Certified bond orders and charges of a C₉H₉ anion with one pentagon in the Hubbard model

The neutral parent is C₉H₉, with the SMILES [CH2]C=C1C=CC=C1C=C. Its nine carbons, numbered in that order, have one π orbital each, and the nine bonds are 1–2–…–9 and 3–7. The Hamiltonian is H = −t Σ hᵢⱼ + U Σ nᵢ↑nᵢ↓, where hᵢⱼ = Σσ (c†ᵢσ cⱼσ + h.c.) hops along a bond. Here t = 1 and U = 4, so energies are in units of t.

Consider the lowest state of this finite lattice model with 10 π electrons and total spin S = Sᶻ = 0, or the equal mixture if there are several. We bound its expectation values of 12 local operators X, such as h₁₂, n₃, n₁↑n₁↓ and S₁·S₂. A bond's order is ⟨hᵢⱼ⟩/2.

Bounds are rounded outwards (lower ones down, upper ones up). Ratios and percentages come from the printed numbers.

The Hückel levels are −2.268, −1.356, −1.216, −0.477, −0.371, 0.738, 1.141, 1.714 and 2.095, so 10 free electrons close a shell below a gap of 1.109. Atom by atom, the frontier orbitals are (0.46, 0.17, −0.40, 0.08, 0.43, 0.08, −0.40, 0.17, 0.46) at −0.371 and (0.48, −0.36, −0.22, 0.30, 0, −0.30, 0.22, 0.36, −0.48) at 0.738. A Lanczos vector of spin 0 over 15,876 determinants shows that the lowest singlet has ⟨H⟩ ≤ −2.6316, against −1.1415 for the best determinant found, a correlation energy of 1.4901. So that singlet's ⟨X⟩ lies between the least and greatest values over all moments that obey its ceiling on ⟨H⟩, make ⟨A†B⟩ a positive semidefinite matrix, and have ⟨A†Z⟩ = 0 for Z = Σnᵢ − 10 and the total Sᶻ and S⁺. They are also invariant under spin rotations and the symmetry (1↔9, 2↔8, 3↔7, 4↔6). A and B run over 1, cᵢσ, nᵢ, nᵢ↑nᵢ↓, cᵢ↑cᵢ↓ and the spins Sᵢ and the families below, together with adjoints, spin-rotated images and i ↔ j.

level | added | moments | ⟨H⟩ ≥ | room under the ceiling | room/correlation energy | seconds for all X
1 | nᵢ↓cᵢ↑ on the 9 atoms | 202 | −3.3423 | 0.7107 | 48% | 1.7
2 | Sᶻᵢcⱼ↑ + S⁻ᵢcⱼ↓ on the 9 bonds; Sᶻᵢcₖ↑ + S⁻ᵢcₖ↓ on the 11 pairs i, k two bonds apart | 777 | −2.8061 | 0.1745 | 12% | 15
3 | c†ⱼ↓cᵢ↑cᵢ↓ on the 9 bonds; c†ᵢσ cⱼσ′ and cᵢσ cⱼσ′ on the 9 bonds; nᵢcⱼ↑ on the 9 bonds | 1840 | −2.7258 | 0.0942 | 6.3% | 110
4 | stationarity conditions, ⟨[H, A†B]⟩ = 0, true of any eigenstate, for A and B of the form cᵢ↑ or nᵢ↓cᵢ↑ | 1840 | −2.7157 | 0.0841 | 5.6% | 110

Each end of each interval on ⟨X⟩ has its own verified certificate.

X | free electrons | level 1 | level 2 | level 3 | level 4 | symmetry-averaged trial state
h₁₂ | 1.783 | [0.46, 1.81] | [0.90, 1.61] | [1.027, 1.547] | [1.163, 1.384] | 1.347
h₂₃ | 0.873 | [0.13, 1.51] | [0.43, 1.16] | [0.493, 1.024] | [0.581, 0.912] | 0.699
h₃₄ | 1.204 | [0.20, 1.57] | [0.69, 1.33] | [0.823, 1.261] | [0.916, 1.156] | 1.067
h₃₇ | 1.052 | [−0.20, 1.63] | [0.44, 1.32] | [0.628, 1.232] | [0.756, 1.080] | 0.974
h₄₅ | 1.302 | [0.38, 1.41] | [0.80, 1.30] | [0.904, 1.252] | [1.006, 1.163] | 1.115
h₁₂ − h₂₃ | 0.910 | [−0.82, 1.50] | [−0.12, 1.06] | [0.101, 0.960] | [0.268, 0.800] | 0.648
n₂ | 0.986 | [0.81, 1.44] | [0.92, 1.21] | [0.954, 1.159] | [1.022, 1.094] | 1.043
n₃ | 1.153 | [0.83, 1.46] | [1.01, 1.32] | [1.060, 1.283] | [1.131, 1.217] | 1.176
n₁↑n₁↓ | 0.310 | [0.00, 0.44] | [0.03, 0.24] | [0.045, 0.202] | [0.083, 0.138] | 0.108
n₃↑n₃↓ | 0.332 | [0.02, 0.48] | [0.13, 0.37] | [0.168, 0.344] | [0.218, 0.296] | 0.262
S₁·S₂ | −0.298 | [−0.72, 0.72] | [−0.63, −0.30] | [−0.604, −0.391] | [−0.572, −0.426] | −0.539
S₂·S₃ | −0.071 | [−0.67, 0.67] | [−0.32, 0.02] | [−0.251, −0.015] | [−0.223, −0.028] | −0.101

Level 2 proves that the interaction lowers ⟨n₁↑n₁↓⟩, that the interaction lowers ⟨S₁·S₂⟩ and that atom 3 has a negative π charge. Level 3 proves that bond 1–2 has a higher order than 2–3. Level 4 proves that atom 2 has a negative π charge. Subtracting level 4's intervals of h₁₂ and h₂₃ would give [0.251, 0.803], 1.04 times as wide as bounding the difference itself. Stationarity narrows the intervals by 17% for S₂·S₃ up to 65% for n₁↑n₁↓.

A worse trial state raises the ceiling. At level 3 the interval for h₂₃ then grows like this:

ceiling raised by | room | interval | width/√room
0 | 0.0942 | [0.493, 1.024] | 1.7
0.09 | 0.1842 | [0.387, 1.126] | 1.7
0.3 | 0.3942 | [0.214, 1.285] | 1.7
1 | 1.0942 | [−0.151, 1.586] | 1.7

From the first row to the third, the width goes as the room to the power 0.49, near the ½ expected if the least energy at fixed ⟨X⟩ is quadratic in ⟨X⟩.